Local energies of the spin-½ Heisenberg trimerized chain with a field along z

Each cell n ∈ ℤ has spins aₙ, bₙ and cₙ of length ½ (ħ = 1), and

H = Σₙ [aₙ·bₙ + bₙ·cₙ + 1.5 cₙ·aₙ₊₁ − aᶻₙ − bᶻₙ − cᶻₙ].

Bound the ground-state energy per cell, e, by Barta's inequality with Jastrow functions.

Bounds are rounded outwards (lower ones down, upper ones and ⟨H⟩ up). Gaps come from the printed bounds.

Turning a₁, c₁, b₂, a₃, c₃, b₄, … by π about z leaves no positive off-diagonal element. The ground state is then nonnegative, so for any ψ > 0, e is an average of the local energy Hψ/ψ per cell over configurations, and at least its minimum. A pattern lists the sites in the order a₁, b₁, c₁, a₂, … and repeats.

For ψ = 1 the local energy is −0.625 on ↑↑↑, −2.125 on ↑↑↓, −1.625 on ↑↓↑, −1.125 on ↑↓↓, −1.875 on ↑↑↓↑↓↑ and −2.625 on ↑↓↑↓↑↓, and a search of all patterns finds nothing lower than −2.625.

For ψ = Πₙ u^(bᶻₙ) v^(2 aᶻₙbᶻₙ) w^(2 bᶻₙcᶻₙ) t^(2 cᶻₙaᶻₙ₊₁), lowering aᶻₙ and raising bᶻₙ multiplies ψ by u w^(2cᶻₙ) t^(−2cᶻₙ₋₁); lowering bᶻₙ and raising cᶻₙ, by u⁻¹ v^(−2aᶻₙ) t^(2aᶻₙ₊₁); lowering cᶻₙ and raising aᶻₙ₊₁, by v^(2bᶻₙ₊₁) w^(−2bᶻₙ) (with the values before the move).

pattern | local energy | at u = 5/4, v = 4/5, w = 4/5, t = 3/4
↑↑↑ | −0.625 | −0.6250
↑↑↓ | −0.875 − 0.5u⁻¹v⁻¹t − 0.75v⁻¹w | −2.0000
↑↓↑ | −0.625 − 0.5(uwt⁻¹ + uvt⁻¹) | −1.9583
↑↓↓ | 0.125 − 0.75vw⁻¹ − 0.5uw⁻¹t | −1.2109
↓↑↑ | −0.875 − 0.5u⁻¹w⁻¹t − 0.75vw⁻¹ | −2.0000
↑↓↑↓↑↓ | −0.875 − 0.25(u⁻¹wt + u⁻¹vt + uwt + uvt) − 0.75vw | −1.9700

Each piece of the local energy depends on at most four consecutive spins, so a configuration is a path through overlapping words, and the lowest is a cycle. The table shows a few, including the lowest from a search of them all, the pattern ↑↑↓, so e ≥ −2.

A matrix-product state of bond dimension 32 gives e ≤ −1.7871. Each row below optimizes one factor for every product of z components of its type, but for the conserved total, whose factor affects only ⟨H⟩ and is tuned for that. Distances count places in the order above. The factors printed above were simplified, so a row of the same type can do better. A gap is the distance to −1.7871 as a fraction of |e| ≈ 1.7871.

products | factors | e ≥ | gap | some lowest patterns | ⟨H⟩ in ψ | time without ⟨H⟩
one site | 2 | −2.625 | 47% | ↑↓↑↓↑↓ | −1.196 | 0.01 s
pairs, distance ≤ 1 | 5 | −1.992 | 11% | ↑↑↓, ↑↓↑, ↓↑↑ | −1.473 | 0.02 s
pairs, distance ≤ 2 | 8 | −1.844 | 3.2% | ↑↑↓, ↓↑↑, ↑↑↑↓↑↓ | −1.660 | 0.02 s
pairs, distance ≤ 3 | 11 | −1.840 | 3.0% | ↑↑↓, ↓↑↑, ↑↑↑↑↓↓ | −1.660 | 0.04 s
pairs, distance ≤ 4 | 14 | −1.822 | 2.0% | ↑↑↓, ↓↑↑, ↑↑↑↓↑↓ | −1.694 | 0.2 s
pairs, distance ≤ 5 | 17 | −1.818 | 1.7% | ↑↑↑↓↑↑↓↑↓, ↑↑↑↓↑↓↑↑↓ | −1.716 | 0.5 s
pairs, distance ≤ 6 | 20 | −1.814 | 1.5% | ↑↑↓, ↓↑↑, ↑↑↑↓↑↑↓↑↓ | not computed | 1 s
degree ≤ 4, distance ≤ 2 | 11 | −1.844 | 3.2% | ↑↑↓, ↑↓↓, ↓↑↑ | −1.563 | 0.09 s
degree ≤ 4, distance ≤ 3 | 23 | −1.837 | 2.8% | ↑↑↓, ↓↑↑, ↑↑↑↑↓↓ | −1.674 | 0.4 s

So local energies and that state give −1.814 ≤ e ≤ −1.7871. The lower bound comes from the optimized factors of the row “pairs, distance ≤ 6”, by a separate certificate that is not printed. For comparison, locally translation-invariant density matrices on nine spins give e ≥ −1.7906 (0.7 s), a gap of 0.0035, which is 7.7 times narrower than the 0.0269 of local energies. Altogether, with those density matrices, −1.7906 ≤ e ≤ −1.7871.